Is there a gap in a dipole-conserving chain of thin-torus type?

Each site of an infinite chain has the states |0⟩, |1⟩, |2⟩, and H = Σhᵢ, where hᵢ acts on 3 consecutive sites as P₁ + (1/4)P₂, with orthogonal projectors on
P₁: 3|020⟩ − 2|101⟩
P₂: the span of |011⟩, |012⟩, |021⟩, |022⟩, |102⟩, |110⟩, |111⟩, |112⟩, |120⟩, |121⟩, |122⟩, |201⟩, |202⟩, |210⟩, |211⟩, |212⟩, |220⟩, |221⟩, |222⟩
Bound Δ, the infimum of the positive spectrum over all finite defects and domain walls between zero-energy states.

All bounds are rounded outwards (lower ones down, upper ones up). The percentage width comes from the printed bounds, as does the percentage after “at least”, which is rounded down.

The moves conserve the count N(1) + 2N(2). Up to period 3, the repeating patterns on which no term acts are 0 and 001.

Upper bounds. H maps a finite defect in such patterns only to other shapes and positions of it, and any positive level among these is at least Δ. A search of thousands of defects for low levels gave these examples:
- …000 2 000… and …000 101 000… form a closed class, which stays in place. On it 13H = [[9,−6], [−6,4]]. Here there is 1 zero mode, and the next level is 1.
- …000 102 000… and …000 1101 000… form a closed class, which stays in place. On it 52H = [[49,−24], [−24,42]]. Here the lowest level is (91 − √2353)/104 ≤ 0.4086.
- …000 2002 000…, …000 10102 000…, …000 20101 000… and …000 101101 000… form a closed class, which stays in place. On it 52H = [[72,−24,−24,0], [−24,65,0,−24], [−24,0,65,−24], [0,−24,−24,58]]. Here the lowest level is (65 − √2353)/52 ≤ 0.317160.

On 4 sites, h₁+h₂ splits the strings on which it acts into connected classes:
0011 (and 9 more with this spectrum): 1/4
0020 0101 (and 1 more with this spectrum): [[9,−6], [−6,4]]/13, eigenvalues 0, 1
0110 (and 47 more with this spectrum): 1/2
0201 1011 (and 3 more with this spectrum): [[49,−24], [−24,29]]/52, eigenvalues 1/4, 5/4

On 5 sites, h₁+h₂+h₃ has these classes:
00011 (and 25 more with this spectrum): 1/4
00020 00101 (and 2 more with this spectrum): [[9,−6], [−6,4]]/13, eigenvalues 0, 1
00110 (and 28 more with this spectrum): 1/2
00201 01011 (and 3 more with this spectrum): [[49,−24], [−24,29]]/52, eigenvalues 1/4, 5/4
01020 01101 (and 1 more with this spectrum): [[49,−24], [−24,42]]/52, characteristic polynomial 104x² − 182x + 57, eigenvalues 0.409, 1.34
01102 (and 119 more with this spectrum): 3/4
02001 10020 10101: [[9,0,−6], [0,9,−6], [−6,−6,8]]/13, eigenvalues 0, 9/13, 17/13
02002 10102 (and 1 more with this spectrum): [[36,−24], [−24,29]]/52, characteristic polynomial 52x² − 65x + 9, eigenvalues 0.159, 1.09
02011 10111 (and 11 more with this spectrum): [[31,−12], [−12,21]]/26, eigenvalues 1/2, 3/2
02020 02101 10120: [[85,−24,−24], [−24,42,0], [−24,0,42]]/52, characteristic polynomial (26x − 21)(104x² − 254x + 93), eigenvalues 0.449, 21/26, 1.99

A short certificate, checked exactly, is M = −0.05{h₁,h₂} + {h₂,h₃} + 0.05{h₃,h₄} + 0.5{h₁,h₃} + 0.5{h₂,h₄} + {h₁,h₄} + ΣᵢΣ_P aᵢ(P) g(P) Pᵢ ≥ 0, where h = Σg(P) P:
projector | g | a₁, a₂, a₃, a₄ | g − Σa
P₁ | 1 | 0.2, 0.2, 0.2, 0.3 | 0.1
P₂ | 1/4 | 0.11, −0.03, −0.03, 0.1 | 0.1
The anticommutators have total weight 1 at each distance up to 3, as in H², and farther terms commute and have products ≥ 0. So the translates of M add up to at most H² − 0.1H, and Δ ≥ 0.1. On the tightest classes of connected states on which a term acts, M is
000011 (and 18 more with this spectrum): 1/40
000110 (and 37 more with this spectrum): 19/800
002002 010102: [[72,−78], [−78,85]]/520, characteristic polynomial 67600x² − 20410x + 9, eigenvalues 0.000442, 0.301
002010 010110: eigenvalues 0.00739, 0.786
002011 010111 (and 3 more with this spectrum): eigenvalues 19/800, 779/800
010200 011010: eigenvalues 0.00133, 0.782
011000 (and 37 more with this spectrum): 11/800
020020 020101 101020 101101: eigenvalues 0.0000124, 0.290, 0.447, 2.67
020021 101021 (and 1 more with this spectrum): eigenvalues 0.0200, 0.806
020100 101100: [[591,−720], [−720,1252]]/5200, eigenvalues 0.0249, 0.330
020200 021010 101200: eigenvalues 0.0162, 0.170, 1.44
110200 111010 (and 3 more with this spectrum): eigenvalues 11/800, 771/800
120020 120101 (and 1 more with this spectrum): eigenvalues 0.0150, 0.903
200200 201010: [[720,−780], [−780,863]]/5200, eigenvalues 0.00158, 0.303

Lower bounds. Let εₘ be the least nonzero level of m consecutive terms with open ends. Terms more than 2 apart commute, so their products are ≥ 0, and ‖h‖ ≤ 1. Squaring the block and adding its translates, as Knabe did, then gives Δ ≥ (mεₘ − 2²)/(m − 2), which no length below makes positive. More flexibly, a semidefinite program makes Σᵢⱼhᵢhⱼ/(m − |i − j|) − γΣhᵢ/m + Y⊗1 − 1⊗Y ≥ 0 on the block, where Y acts on the excited states of m − 1 terms, within each class of strings that they connect. Over all translates Y cancels and only distant products are missing, so H² ≥ γH and Δ ≥ γ.
m | largest matrix | εₘ ≥ | in the class of | unknowns in Y | γ | seconds
3 | 3 | 0.1585 | 02002 | 72 | 0.248 | 0.3
4 | 4 | 0.1585 | 002002 | 247 | 0.297 | 1
5 | 5 | 0.1585 | 0002002 | 807 | 0.317159 | 5

What mattered at m = 5. Each version of that inequality is limited by a worst block state (uncertified), whose products at distance 0, 1, … add up to about the best γ, in units of its energy. With Y = 0 it has 41, ≈0, 18, ≈0, 41% of its energy on successive terms (averaged over degenerate states), whereas Y forces equal shares.
version | % of its energy in the leading parts of h | products by distance | γ
Y = 0 | P₂: 81, P₁: 19 | 0.3887, ≈0, −0.3590, ≈0, ≈0 | 0.0297
no products beyond distance 2 | P₂: 77, P₁: 23 | 0.426, 0.148, −0.300 | 0.273
full | P₂: 90, P₁: 10 | 0.324, 0.157, −0.165, 0.002, ≈0 | 0.317159

So 0.317159 ≤ Δ ≤ 0.317160, a width of under 0.001% of the upper bound. The level ε₅ ≤ 0.1586, with 45, ≈0, 10, ≈0, 45% of its energy on successive terms (averaged over its degenerate states), lies at least 49% below Δ: the ends put it inside the bulk gap.